Weighted cluster bounds for the Hubbard model on the dimerized zigzag ladder at n = 1

Spin-½ electrons move on an infinite one-dimensional lattice with sites A and B in each cell. Each cell's bonds, with the far end's cell offset in brackets, are of three types:
  α (strong): A–B, with t = 1
  β (weak): B–A(1), with t = 0.5
  γ (second neighbours): A–A(1), B–B(1), with t = −0.5
Each site has four bonds.

  H = −Σ_bonds t T_ij + Σ_sites U d_i,

with T_ij = Σ_σ (c†_iσ c_jσ + h.c.), n_i = n_i↑ + n_i↓ and d_i = n_i↑ n_i↓. Here U = 8. There is n = 1 electron per site, and e is the ground-state energy per site. How well do clusters of 2 to 8 sites, and stars, bound e from below?

Bounds are rounded outwards (lower ones down, upper ones up), and levels are rounded down unless marked “about”. Unless stated otherwise, gaps and percentages come from the printed numbers.

Single bonds. Sharing each site's terms equally among its bonds writes H − μ Σ n_i, with μ = 1, as a sum of two-site operators h.
  α, 1 per cell: h = −T_12 + 2(d_1 + d_2) − 0.25(n_1 + n_2). With N = 0 to 4 electrons the lowest levels are 0, −1.25, 0.5 − √5 ≥ −1.7361, 0.25 and 3.
  β, 1 per cell: h = −0.5 T_12 + 2(d_1 + d_2) − 0.25(n_1 + n_2). The levels are 0, −0.75, 0.5 − √2 ≥ −0.9143, 0.75 and 3.
  γ, 2 per cell: h = 0.5 T_12 + 2(d_1 + d_2) − 0.25(n_1 + n_2). The levels are 0, −0.75, 0.5 − √2 ≥ −0.9143, 0.75 and 3.
A cell has ⟨Σ n_i⟩ = 2, so e ≥ [−1.7361 − 0.9143 + 2 × (−0.9143) + 1 × 2]/2 = −1.2395.

Stars. Give each site its own terms, with μ = 4, and half of each of its bonds. Its neighbours then enter through a single orbital 2, with hopping ½√(Σt²).
  Σt² = 1² + 3 × 0.5², so h = −√0.4375 T_12 + 8 d_1 − 4 n_1, with lowest levels 0, −2 − 0.25√71 ≥ −4.1066, −2 − 0.5√23 ≥ −4.3980, −2 − 0.25√71 ≥ −4.1066 and 0 for N = 0 to 4.
So e ≥ [2 × (−4.3980) + 4 × 2]/2 = −0.3980.

Upper bounds come from trial states. Uncorrelated sites, filled at random so as to minimize just the on-site terms, have energy 0. A Hartree–Fock state in a doubled cell (local spins up to 0.48, hardly any net spin) gives e ≤ −0.184436. Matrix-product states of bond dimension 16, 40 and 100 give e ≤ −0.275385, −0.275593 and −0.275594. A gap is the distance from a lower bound to −0.275594, relative to the energy 0.275594 gained over the uncorrelated sites.

Anderson's clusters. Averaging a ground state over the lattice's symmetries keeps its energy and gives equivalent terms equal means. All sites are equivalent. So if a cluster operator h has the same total coefficient, for each type of term, as one cell of H − μ Σ n_i, then 2e − 2μ = ⟨h⟩, which is at least the lowest level λ of h over all sectors of particle number and Sᶻ. Each bound has its own best μ, and a cluster's means refer to a mixture of the lowest states of h with the right density. The table gives the lower bound on e when each total is shared equally, and when the shares are optimized. Sites are named by position, so B1 is site B of cell 1.
row | sites | shape | bonds | largest sector | equal weights | optimized | gap | seconds
(a) | A0 B0 A1 | triangle | 1α 1β 1γ | 9 | −0.501559 | −0.414275 | 50% | 0.1
(b) | A0 B0 A1 B1 | two triangles | 2α 1β 2γ | 36 | −0.333481 | −0.330059 | 20% | 0.1
(c) | A0 B0 A1 B1 A2 | three triangles | 2α 2β 3γ | 100 | −0.351479 | −0.290950 | 5.6% | 0.5
(d) | A0 B0 A1 B1 A2 B2 | four triangles | 3α 2β 4γ | 400 | −0.299067 | −0.280528 | 1.8% | 0.7
(e) | A0 B0 A1 B1 A2 B2 A3 | five triangles | 3α 3β 5γ | 1225 | −0.323887 | −0.278432 | 1.0% | 6
(f) | A0 B0 A1 B1 A2 B2 A3 B3 | six triangles | 4α 3β 6γ | 4900 | −0.290625 | −0.276428 | 0.30% | 18
With equal weights (c) and (e) each lose to some smaller cluster. Optimized, (d) with 6 sites beats every equal-weight row.

Number the sites as listed, from 1. Row (a) has bonds α 12, β 23, γ 13. Its optimized weights, at μ = 2.83, round to
  h = −T_12 − 0.5 T_23 + T_13 + 13.52 d_1 + 1.24 d_2 + 1.24 d_3 − 5.66 n_1.
With 0, 1, 2, … electrons the lowest levels are about 0.00, −5.97, −6.469, −6.489, −5.92, −3.49, 4.68. The proved minimum gives e ≥ [−6.488943 + 2.83 × 2]/2 ≥ −0.414472. A separate certificate, not shown, has less rounded coefficients, and its own minimum over all particle numbers gives −0.414275.

Row (c) has bonds α 12 34, β 23 45, γ 13 24 35. Its optimized weights, at μ = 2.73, round to
  h = −0.16 T_12 − 0.84 T_34 − 0.34 T_23 − 0.16 T_45 + 0.41 T_13 + 0.25 T_24 + 0.34 T_35 + 1.25 d_1 + 1.08 d_2 + 10.07 d_3 + 3.6 d_4 − 0.22 n_1 − 0.22 n_2 − 4.27 n_3 − 0.76 n_4 + 0.01 n_5.
The levels are about 0.00, −4.53, −5.55, −5.90, −6.039, −6.042, −6.042, −5.25, −4.14, −1.03, 5.08. The proved minimum gives e ≥ [−6.042028 + 2.73 × 2]/2 = −0.291014. A separate certificate with less rounded coefficients gives −0.290950.

Row (d) has bonds α 12 34 56, β 23 45, γ 13 24 35 46. Its optimized weights, at μ = 3.88, round to
  h = −0.12(T_12 + T_56)/2 − 0.88 T_34 − 0.5(T_23 + T_45)/2 + 0.46(T_13 + T_46)/2 + 0.54(T_24 + T_35)/2 + 0.39(d_1 + d_6)/2 + 1.31(d_2 + d_5)/2 + 14.3(d_3 + d_4)/2 − 0.35(n_1 + n_6)/2 − 0.87(n_2 + n_5)/2 − 6.54(n_3 + n_4)/2.
The levels are about 0.00, −4.16, −7.02, −7.50, −7.95, −8.14, −8.321, −8.298, −8.27, −8.07, −7.84, −4.35, 0.48. The proved minimum gives e ≥ [−8.321081 + 3.88 × 2]/2 ≥ −0.280541. A separate certificate with less rounded coefficients gives −0.280528.

Row (e) has bonds α 12 34 56, β 23 45 67, γ 13 24 35 46 57. In its certificate, at μ = 3.264, h is the sum over rows of the coefficient times the average of the operators.
operators | equal share | mean at equal shares (uncertified) | optimized coefficient, rounded
T_ij on α bonds, total −1:
  T_12 | 1/3 | 0.97 | −0.013
  T_34 | 1/3 | 0.92 | −0.775
  T_56 | 1/3 | 0.96 | −0.212
T_ij on β bonds, total −0.5:
  T_23 | 1/3 | 0.10 | −0.192
  T_45 | 1/3 | 0.10 | −0.27
  T_67 | 1/3 | 0.11 | −0.038
T_ij on γ bonds, total 1:
  T_13 | 1/5 | −0.17 | 0.186
  T_24 | 1/5 | −0.17 | 0.214
  T_35 | 1/5 | −0.18 | 0.288
  T_46 | 1/5 | −0.18 | 0.241
  T_57 | 1/5 | −0.22 | 0.071
d_i, total 16:
  d_1 | 1/7 | 0.04 | 0.062
  d_2 | 1/7 | 0.04 | 0.026
  d_3 | 1/7 | 0.04 | 6.145
  d_4 | 1/7 | 0.04 | 6.42
  d_5 | 1/7 | 0.04 | 2.498
  d_6 | 1/7 | 0.04 | 0.849
  d_7 | 1/7 | 0.003 | 0
n_i, total −6.528:
  n_1 | 1/7 | 1.00 | −0.007
  n_2 | 1/7 | 1.00 | 0.009
  n_3 | 1/7 | 1.00 | −2.631
  n_4 | 1/7 | 1.00 | −2.778
  n_5 | 1/7 | 1.00 | −1.006
  n_6 | 1/7 | 1.01 | −0.118
  n_7 | 1/7 | 0.99 | 0.003
The levels are about 0.00, −3.50, −5.85, −6.91, −7.072, −7.083, −7.085, −7.085, −7.084, −7.062, −7.00, −6.23, −4.78, −1.50, 2.94. The proved minimum gives e ≥ [−7.085461 + 3.264 × 2]/2 ≥ −0.278731. A separate certificate with less rounded coefficients gives −0.278432. Equal weights let ⟨T_24⟩ exceed ⟨T_57⟩ by 0.05, and the optimum brings both to about −0.14.

Reweighting (e) gains 0.045455, or 94% of its gap at equal weights. By the unrounded bounds of separate runs, reweighting only d_i gives 40% of that gain, only n_i gives 4% and only T_ij gives 1%. Reweighting all but d_i gives 4%, all but n_i gives 64% and all but T_ij gives 69%.

Result: −0.276428 ≤ e ≤ −0.275594, a gap of 0.30%. The lower bound comes from row (f), by a separate certificate that is not shown. The best mean-field energy found, −0.184436, is too high by 0.091158 to 0.091992.